The spinless Salpeter equation for a particle of mass 1 in the cut-off Coulomb potential

In the continuum in three dimensions (ħ = c = 1), H = √(p² + 1) + V(r), with V = −1.2/(r + 3). Bound the lowest level E for ℓ = 0, 1 and 3. Gaps are relative to the binding energy below 1.

Bounds are rounded outwards (lower ones down, upper ones up). Gaps and other percentages come from the printed numbers.

Two local substitutes for the root give lower bounds. One is Herbst's inequality, which in the sector ℓ is |p| ≥ C/r with C = 2Γ(ℓ/2 + 1)²/Γ(ℓ/2 + ½)². It's applied after √(p² + 1) ≥ s|p| + √(1 − s²) for any s in [0, 1]. The other uses that the square root is operator monotone: for any φ(r), 1 + p² ≥ M = 1 + φ′ + (2ℓ + 2)φ/r − φ², so H ≥ V + √M if M ≥ 0. From above, the root lies below each tangent (1 + p² + μ²)/(2μ), which gives a Schrödinger operator, and Ritz's method can take it exactly in momentum space. All bounds are proved in interval arithmetic. Brackets show the gap to the best bound on the other side.

For ℓ = 0, where the binding energy is about 0.128 (uncertified):
- With C = 2/π and s = 0.31, V + 0.31C/r ≥ −0.1414, with its minimum at r ≈ 2.0, and the mass adds about 0.9507, so E ≥ 0.809 (49%).
- φ = 0.47r/(2 + r) gives M = 1 + 1.41/(2 + r) − 0.47r/(2 + r)² − 0.2209r²/(2 + r)² and E ≥ 0.8700 (1.3%), tightest at r ≈ 4.1.
- φ = 0.4r/(2 + r) + 0.0676r/√(25 + r²) gives M = 1 + 0.2028/√(25 + r²) + 1.2/(2 + r) − 0.00456976r²/(25 + r²) − 0.05408r²/((2 + r)√(25 + r²)) − 0.4r/(2 + r)² − 0.16r²/(2 + r)² − 0.0676r²/(25 + r²)^(3/2) and E ≥ 0.87139 (0.19%), tightest at r ≈ 1.7 and 5.6.
- The best φ solves a Klein–Gordon problem: a validated node count shows 1 + p² ≥ max(0.87156 − V, 0)², so E ≥ 0.871560 (0.062%).
- The nonrelativistic tangent μ = 1 adds 1 to the level of p²/2 + V, at most −0.1261462, so E ≤ 0.873854 (1.8%).
- The tangent μ = 1.047 adds about 1.0010549 to the level of p²/2.094 + V, at most −0.1282530, so E ≤ 0.872802 (0.97%).
- The radial function e^(−0.32r) has ⟨V⟩ ≈ −0.1744343 and ⟨p²⟩ = 0.1024, so Jensen's inequality would put its kinetic term below 1.0499524. Its momentum density, ∝ p²/(p² + 0.1024)⁴, gives about 1.0476010, so E ≤ 0.873167 (1.3%).
- Polynomials of 4, 6 and 8 terms times e^(−0.6r) give E ≤ 0.87164188, 0.87163914 and 0.87163914 (1.3 s).
So 0.871560 ≤ E ≤ 0.87163914, a gap of 0.062%. The last Ritz step gained under 0.1% of that.

For ℓ = 1, where the binding energy is about 0.0749 (uncertified):
- With C = π/2 and s = 0.3, V + 0.3C/r ≥ −0.05576, with its minimum at r ≈ 5.0, and the mass adds about 0.95394, so E ≥ 0.8981 (36%).
- φ = 0.365r/(2 + r) gives M = 1 + 1.825/(2 + r) − 0.365r/(2 + r)² − 0.133225r²/(2 + r)² and E ≥ 0.92433 (0.99%), tightest at r ≈ 7.2.
- φ = 0.454r/(2 + r) − 0.07447r/√(4 + r²) gives M = 1 − 0.37235/√(4 + r²) + 2.27/(2 + r) − 0.0055457809r²/(4 + r²) + 0.06761876r²/((2 + r)√(4 + r²)) − 0.454r/(2 + r)² − 0.206116r²/(2 + r)² + 0.07447r²/(4 + r²)^(3/2) and E ≥ 0.925005 (0.088%), tightest at r ≈ 5.0 and 14.
- The best φ gives E ≥ 0.925052 (0.025%).
- The nonrelativistic tangent μ = 1 adds 1 to the level of p²/2 + V, at most −0.0735969, so E ≤ 0.926404 (1.8%).
- The tangent μ = 1.04 adds about 1.0007692 to the level of p²/2.08 + V, at most −0.0751328, so E ≤ 0.925637 (0.78%).
- The radial function r e^(−0.29r) has ⟨V⟩ ≈ −0.1148636 and ⟨p²⟩ = 0.0841, so Jensen's inequality would put its kinetic term below 1.0412013. Its momentum density, ∝ p⁴/(p² + 0.0841)⁶, gives about 1.0403442, so E ≤ 0.925481 (0.57%).
- Polynomials of 4, 6 and 8 terms times r e^(−0.4r) give E ≤ 0.92507097, 0.92507095 and 0.92507094 (1.4 s).
So 0.925052 ≤ E ≤ 0.92507094, a gap of 0.025%. The last Ritz step gained under 0.1% of that.

For ℓ = 3, where the binding energy is about 0.0320 (uncertified):
- With C = 9π/8 and s = 0.24, V + 0.24C/r ≥ −0.01015, with its minimum at r ≈ 16, and the mass adds about 0.97077, so E ≥ 0.9606 (23%).
- φ = 0.246r/(2 + r) gives M = 1 + 2.214/(2 + r) − 0.246r/(2 + r)² − 0.060516r²/(2 + r)² and E ≥ 0.96784 (0.46%), tightest at r ≈ 19.
- φ = 0.309r/(2 + r) − 0.058248r/√(4 + r²) gives M = 1 − 0.524232/√(4 + r²) + 2.781/(2 + r) − 0.003392829504r²/(4 + r²) + 0.035997264r²/((2 + r)√(4 + r²)) − 0.309r/(2 + r)² − 0.095481r²/(2 + r)² + 0.058248r²/(4 + r²)^(3/2) and E ≥ 0.9679836 (0.0092%), tightest at r ≈ 6.9 and 19.
- The best φ gives E ≥ 0.9679853 (0.0039%).
- The nonrelativistic tangent μ = 1 adds 1 to the level of p²/2 + V, at most −0.03160941, so E ≤ 0.9683906 (1.3%).
- The tangent μ = 1.024 adds 1.00028125 to the level of p²/2.048 + V, at most −0.03216822, so E ≤ 0.9681131 (0.40%).
- The radial function r³ e^(−0.22r) has ⟨V⟩ ≈ −0.05574025 and ⟨p²⟩ = 0.0484, so Jensen's inequality would put its kinetic term below 1.02391406. Its momentum density, ∝ p⁸/(p² + 0.0484)¹⁰, gives about 1.02376548, so E ≤ 0.9680253 (0.13%).
- Polynomials of 4, 6 and 8 terms times r³ e^(−0.3r) give E ≤ 0.967987012, 0.967986556 and 0.967986555 (1.7 s).
So 0.9679853 ≤ E ≤ 0.967986555, a gap of 0.0039%. The last Ritz step gained under 0.1% of that.

The step from ℓ = 0 to ℓ = 1 is therefore between 0.053412 and 0.053511.